Moment hierarchy for the spin-1/2 XXZ model in a field on the anisotropic triangular lattice, J = (0.3, 1), Δ = 2, h = 5

Spins 1/2 with Pauli matrices X, Y, Z sit on the infinite anisotropic triangular lattice. Its 2D cell has one site (A), and A(0,1) is A shifted by (0,1) cells. Each cell's three bonds form two symmetry classes:
class 1, J₁ = 0.3: A–A(0,1), A–A(1,−1) (making a connected net)
class 2, J₂ = 1: A–A(1,0) (making chains)
H = Σ J (XᵢXⱼ + YᵢYⱼ + Δ ZᵢZⱼ) − h Σ Zᵢ counts each bond once, with Δ = 2 and h = 5. Bound the ground-state energy per site, e.

Bounds and proved ranges are rounded outwards (lower ends down, upper ends up), and a tiny safety margin can shift even round values. Gaps and percentages come from the printed numbers.

Let t₁, t₂ be the means of ⟨XX + YY⟩ over each class, z₁, z₂ those of ⟨ZZ⟩ over each class and m that of ⟨Z⟩ over the sites. Then e = 0.6 t₁ + t₂ + 1.2 z₁ + 2z₂ − 5m. Averaged over spin rotations about z, a bond has ⟨XX⟩ = ⟨YY⟩ = t/2. Squares give a first bound. Products are symmetrized, so that anticommuting strings cancel, and a string outside H is bounded by ±1.
Call A site 0 and A(0,1), A(0,−1), A(1,−1), A(−1,1), A(1,0), A(−1,0) sites 1 to 6, with T₁ = X₀X₁+X₀X₂+X₀X₃+X₀X₄+Y₀Y₁+Y₀Y₂+Y₀Y₃+Y₀Y₄, T₂ = X₀X₅+X₀X₆+Y₀Y₅+Y₀Y₆, T₃ = Z₀Z₁+Z₀Z₂+Z₀Z₃+Z₀Z₄, T₄ = Z₀Z₅+Z₀Z₆ and T₅ = Z₀. For V = −1.48 − 0.05 T₁ − 0.23 T₂ − 0.08 T₃ − 0.38 T₄ + T₅,
  0 ≤ V² = 2.1904 + 0.148 T₁ + 0.6808 T₂ + 0.2368 T₃ + 1.1248 T₄ − 2.96 T₅ + 0.0025 T₁² + 0.023 T₁T₂ + 0.008 T₁T₃ + 0.038 T₁T₄ − 0.1 T₁T₅ + 0.0529 T₂² + 0.0368 T₂T₃ + 0.1748 T₂T₄ − 0.46 T₂T₅ + 0.0064 T₃² + 0.0608 T₃T₄ − 0.16 T₃T₅ + 0.1444 T₄² − 0.76 T₄T₅ + T₅².
On average T₁ = 4t₁, T₂ = 2t₂, T₃ = 4z₁, T₄ = 2z₂, T₅ = m, T₁² ≤ 24 + 4t₂ − 8z₁, T₁T₂ ≤ 8 + 4t₁, T₁T₃ = −4t₁, T₁T₄ = 0, T₁T₅ = 0, T₂² ≤ 8 − 4z₂, T₂T₃ = 0, T₂T₄ = −2t₂, T₂T₅ = 0, T₃² ≤ 12 + 4z₂, T₃T₄ ≤ 4 + 4z₁, T₃T₅ = 4m, T₄² ≤ 4, T₄T₅ = 2m and T₅² = 1, so 0.652 t₁ + 1.022 t₂ + 1.1704 z₁ + 2.0636 z₂ − 5.12 m ≥ −4.7552.
Multiplying by 0.9766 gives e ≥ −4.64393 + R, with the remainder R = −0.03675 t₁ + 0.00192 t₂ + 0.05699 z₁ − 0.01532 z₂ + 0.0002 m (rounded away from zero). Since t₁ ≤ 2, t₂ ≥ −2, z₁ ≥ −1, z₂ ≤ 1 and m ≥ −1, R ≥ −0.14985. So e ≥ −4.7938.

Any state bounds e from above. These repeat a unit along the given cell vectors, perhaps with commuting or disjoint gates on top, so that interval arithmetic can evaluate them on the infinite lattice.
optimized unit | repeated by | e ≤
three unentangled spins | (1,1) (1,−2) | −2.7333
three spins with 9 commuting gates exp(−iθSᶻSᶻ), one a bond, in local axes | (1,1) (1,−2) | −3.1447
one 3-site cluster | (1,1) (1,−2) | −3.1889
one 12-site cluster joined by one 4-site gate | (3,−3) (2,2) | −3.2226

The matrix ⟨P†Q⟩ over any list of operators is positive semidefinite in every state. A ground state averaged over symmetries keeps its energy, so entries can be equated under translations and 4 point operations, and many vanish or coincide by spin symmetries and time reversal. Optimizing over the remaining entries, or moments, is a semidefinite program, whose dual certificate is verified in interval arithmetic. The list is centred on A, with 1 included, and reach is the sum of an operator's sites' distances from the centre, in bonds. For example, with A, A(0,1), A(1,0), A(0,−1) as sites 0 to 3, the matrix's real part includes
P \ Q | X₀ | X₁ | X₂ | iZ₀Y₂ | iZ₀Y₃
X₀ | 1 | (1/2)t₁ | (1/2)t₂ | (1/2)t₂ | (1/2)t₁
X₁ | (1/2)t₁ | 1 | (1/2)t₁ | 0 | 0
X₂ | (1/2)t₂ | (1/2)t₁ | 1 | −z₂ | 0
iZ₀Y₂ | (1/2)t₂ | 0 | −z₂ | 1 | ⟨Y₂Y₃⟩
iZ₀Y₃ | (1/2)t₁ | 0 | 0 | ⟨Y₂Y₃⟩ | 1

rung | operators added (how many) | moments | e ≥ | relative gap to −3.2226 | uncertified t₁, t₂, z₁, z₂, m | seconds
1 | X, Y, Z to reach 1 (21); H's own bond strings to reach 1 (18) | 25 | −3.7115 | 15% | −0.21, −1.19, −0.07, −0.39, 0.30 | <0.1
2 | X, Y, Z to reach 3 (111); H's own bond strings to reach 3 (90) | 363 | −3.7034 | 15% | −0.19, −1.19, −0.08, −0.40, 0.30 | 0.4
3 | other Pauli strings on bonds to reach 2 (72) | 476 | −3.4309 | 6.5% | −0.11, −1.01, −0.04, −0.33, 0.33 | 0.6
4 | products of spins two steps apart to reach 2 (189) | 1106 | −3.3811 | 4.9% | −0.07, −0.99, −0.05, −0.34, 0.32 | 3
5 | X, Y, Z to reach 4 (183); H's own bond strings to reach 4 (126); other Pauli strings on bonds to reach 5 (432) | 2959 | −3.3422 | 3.7% | −0.06, −0.96, −0.05, −0.32, 0.33 | 29
Three-spin products live on connected triples.

Starting from rung 4's −3.3811, each group of operators is either dropped or extended by one shell, and the extensions' gains were used to choose rung 5:
operators | e ≥ if dropped | next reach (how many) | moments | e ≥ if extended
X, Y, Z | −3.4412 | 4 (183) | 1421 | −3.3736
H's own bond strings | −3.3979 | 4 (126) | 1340 | −3.3797
other Pauli strings on bonds | −3.4197 | 3 (180) | 1430 | −3.3559
products of spins two steps apart | −3.4309 | 3 (405) | 2048 | −3.3728
three-spin products | absent | 2 (405) | 2018 | −3.3561
Dropping X, Y, Z costs most, 0.0601 or 38% of that rung's gap. Of the extensions that were run, that of other Pauli strings on bonds gains most, 0.0252 or 16% of that rung's gap.

Rung 5 raises the −4.7938 worked out above to −3.3422, with a separate certificate that isn't printed. So −3.3422 ≤ e ≤ −3.2226, which is 0.4893 to 0.6089 below the unentangled state's −2.7333. Diagonalizing 12 sites with periods (3,0) (2,−4) gives an uncertified −3.1456, which the upper bound rules out for the infinite lattice. Minimizing and maximizing a mean under rung 4 and e ≤ −3.2226 bounds it too.
symmetry-averaged mean | rung 5, uncertified | best trial state | proved range
t₁ | −0.061 | −0.006 | −0.280 to 0.122
t₂ | −0.959 | −0.844 | −1.218 to −0.544
z₁ | −0.049 | −0.062 | not run
z₂ | −0.323 | −0.317 | not run
m | 0.328 | 0.333 | 0.167 to 0.503
XX on A–A(1,1) (2 steps) | 0.047 | not run | −0.134 to 0.252
XX on A–A(1,−2) (2 steps) | 0.016 | not run | −0.338 to 0.361
XX on A–A(2,1) (3 steps) | −0.062 | not run | −0.366 to 0.277
XX on A–A(1,2) (3 steps) | 0.004 | not run | not run
XX on A–A(2,2) (4 steps) | 0.009 | not run | not run

At other values of h, rung 4 and a state with commuting gates, its repeating unit and angles chosen afresh for each row, give these bounds, beside some of the rung's uncertified means:
h | e ≥ | e ≤ | relative gap | m | XX on A–A(1,1)
2 | −2.7484 | −2.4215 | 13% | 0.10 | 0.05
3 | −2.8872 | −2.4920 | 16% | 0.18 | 0.05
4 | −3.0985 | −2.8179 | 10% | 0.25 | 0.05
6 | −3.7503 | −3.4067 | 10% | 0.42 | 0.06
7 | −4.2405 | −4.0248 | 5.4% | 0.57 | 0.07
9 | −5.8001 | −5.7999 | 0.0034% | 1.00 | 0.00